The monomer–dimer gas on the stacked square–octagon lattice with two types of bond

The infinite stacked square–octagon lattice has sites A, B, C and D in each cell (r₁,r₂,r₃). With a bare letter meaning cell 0, the bonds of type 1 are the translates of A–B, A–C, A–D(0,−1,0), B–C(−1,0,0), B–D and C–D; those of type 2 are the translates of A–A(0,0,1), B–B(0,0,1), C–C(0,0,1) and D–D(0,0,1). Dimers cover bonds, no two sharing a site, with activity 2z on type 1 and z on type 2, where z = 2. Bound the pressure p = lim (ln Z)/N per site.

Bounds are rounded outwards (lower ones down, upper ones up). Gaps and percentages come from the printed numbers.

By Heilmann–Lieb the matching polynomial's roots are real, with squares x ≤ 4×7 = 28, as a path continues along bonds of total weight at most 7. So p is the mean of g(x) = ½ ln(1 + 2x), whose derivatives alternate in sign. By Godsil, ⟨xᵏ⟩ counts closed walks of length 2k on the tree of self-avoiding paths, each outward step weighted by its activity over z.

From any site, the paths of 1, 2, … steps weigh 8, 50, 314, 1890, 11490, and the closed walks of 2, 4, … steps 8, 8² + 3×2×6 + 2×7 = 114, 8³ + 2×8×50 + 3×2×6² + 2×7² + 314 = 1940, then 36038 and 705468.
With seven rings of 4 bonds per cell, of total weight 40, the mean first departs from that on the tree of all non-reversing paths at k = 4: 36118 − 8×40/4 = 36038.

For k = 0, 1, …, the moments mₖ = ⟨xᵏ⟩ begin 1, 8, 114, 1940, 36038, 705468, 14300244, 297179576. The means of (28 − x)xᵏ begin 20, 110, 1252, 18282, 303596, 5452860.

A Gauss, Radau or Lobatto rule replaces the spectrum by a few weighted nodes with the same moments up to order K, fixing none, one or both ends of x's range as nodes. The others are the roots of a polynomial that is orthogonal under the weight which vanishes at those ends. The rule integrates a Hermite interpolant of g, whose remainder has one sign, so rules with a node at 0 give lower bounds and the others upper bounds.
K = 1: Lobatto gives (5/7) g(0) + (2/7) g(28), so p ≥ 0.577.
   Gauss gives g(8), so p ≤ 1.417.
K = 2: Radau gives (25/57) g(0) + (32/57) g(57/4), so p ≥ 0.950.
   Radau gives (8/9) g(11/2) + (1/9) g(28) ≈ 1.10440 + 0.22461, so p ≤ 1.330.
K = 3: Lobatto gives 0.3691 g(0) + 0.58156 g(626/55) + 0.04931 g(28) ≈ 0 + 0.9212 + 0.0997, so p ≥ 1.020.
   Gauss, from the roots of 25x² − 514x + 1262, gives 0.653441 g(2.85044) + 0.3466 g(17.71) ≈ 0.622 + 0.623, so p ≤ 1.245.
K = 4: Radau, from the roots of 631x² − 16786x + 86183, gives 0.2765 g(0) + 0.4896 g(6.950) + 0.2339 g(19.65) ≈ 0 + 0.661 + 0.432, so p ≥ 1.093.
   Radau, from the roots of 3235x² − 56980x + 110879, gives 0.5830 g(2.228) + 0.3943 g(15.39) + 0.02266 g(28) ≈ 0.495 + 0.682 + 0.046, so p ≤ 1.223.
K = 5: Lobatto, from the roots of 110879x² − 2626624x + 11467667, gives 0.2468 g(0) + 0.4613 g(5.773) + 0.2812 g(17.92) + 0.01065 g(28) ≈ 0 + 0.583 + 0.507 + 0.022, so p ≥ 1.112.
   Gauss, from the roots of 23829x³ − 780724x² + 6273217x − 7411460, gives 0.4653 g(1.422) + 0.3677 g(10.49) + 0.1670 g(20.86) ≈ 0.3133 + 0.5681 + 0.3135, so p ≤ 1.195.

Gaps are relative to the last row's midpoint, p ≈ 1.16, and some odd K are skipped.
K | p ≥ | p ≤ | gap/p
6 | 1.134 | 1.187 | 4.6%
7 | 1.141 | 1.176 | 3.0%
8 | 1.149 | 1.173 | 2.1%
10 | 1.155 | 1.167 | 1.0%
12 | 1.1584 | 1.1636 | 0.45%
These rules and 12 exact moments took 1 s. The Mayer series begins 8 − 114 + 7760/3 − 72076 ≈ −69595, with growing terms. At K = 8, knowing only x ≤ 56 gives p ≤ 1.175, and having no ceiling p ≤ 1.176, which multiply the gap by 1.1 and 1.1.

The covered share of the sites is ρ = ⟨zx/(1 + zx)⟩. Its derivatives in x alternate too, and the rules without the top node are Padé approximants. These are the first few.
ρ ≤ 8z/(1 + 8z) ≤ 0.9412
ρ ≥ 32z/(4 + 57z) ≥ 0.5423
ρ ≤ (200z + 1262z²)/(25 + 514z + 1262z²) ≤ 0.8930
ρ ≥ (5048z + 62354z²)/(631 + 16786z + 86183z²) ≥ 0.6848
ρ ≤ (190632z + 3529286z² + 7411460z³)/(23829 + 780724z + 6273217z² + 7411460z³) ≤ 0.8584
K = 12 gives 0.791 ≤ ρ ≤ 0.811. The Bethe approximation, which ignores rings, gives p ≈ 1.1582, and that lies 0.017% of p below the lower bound.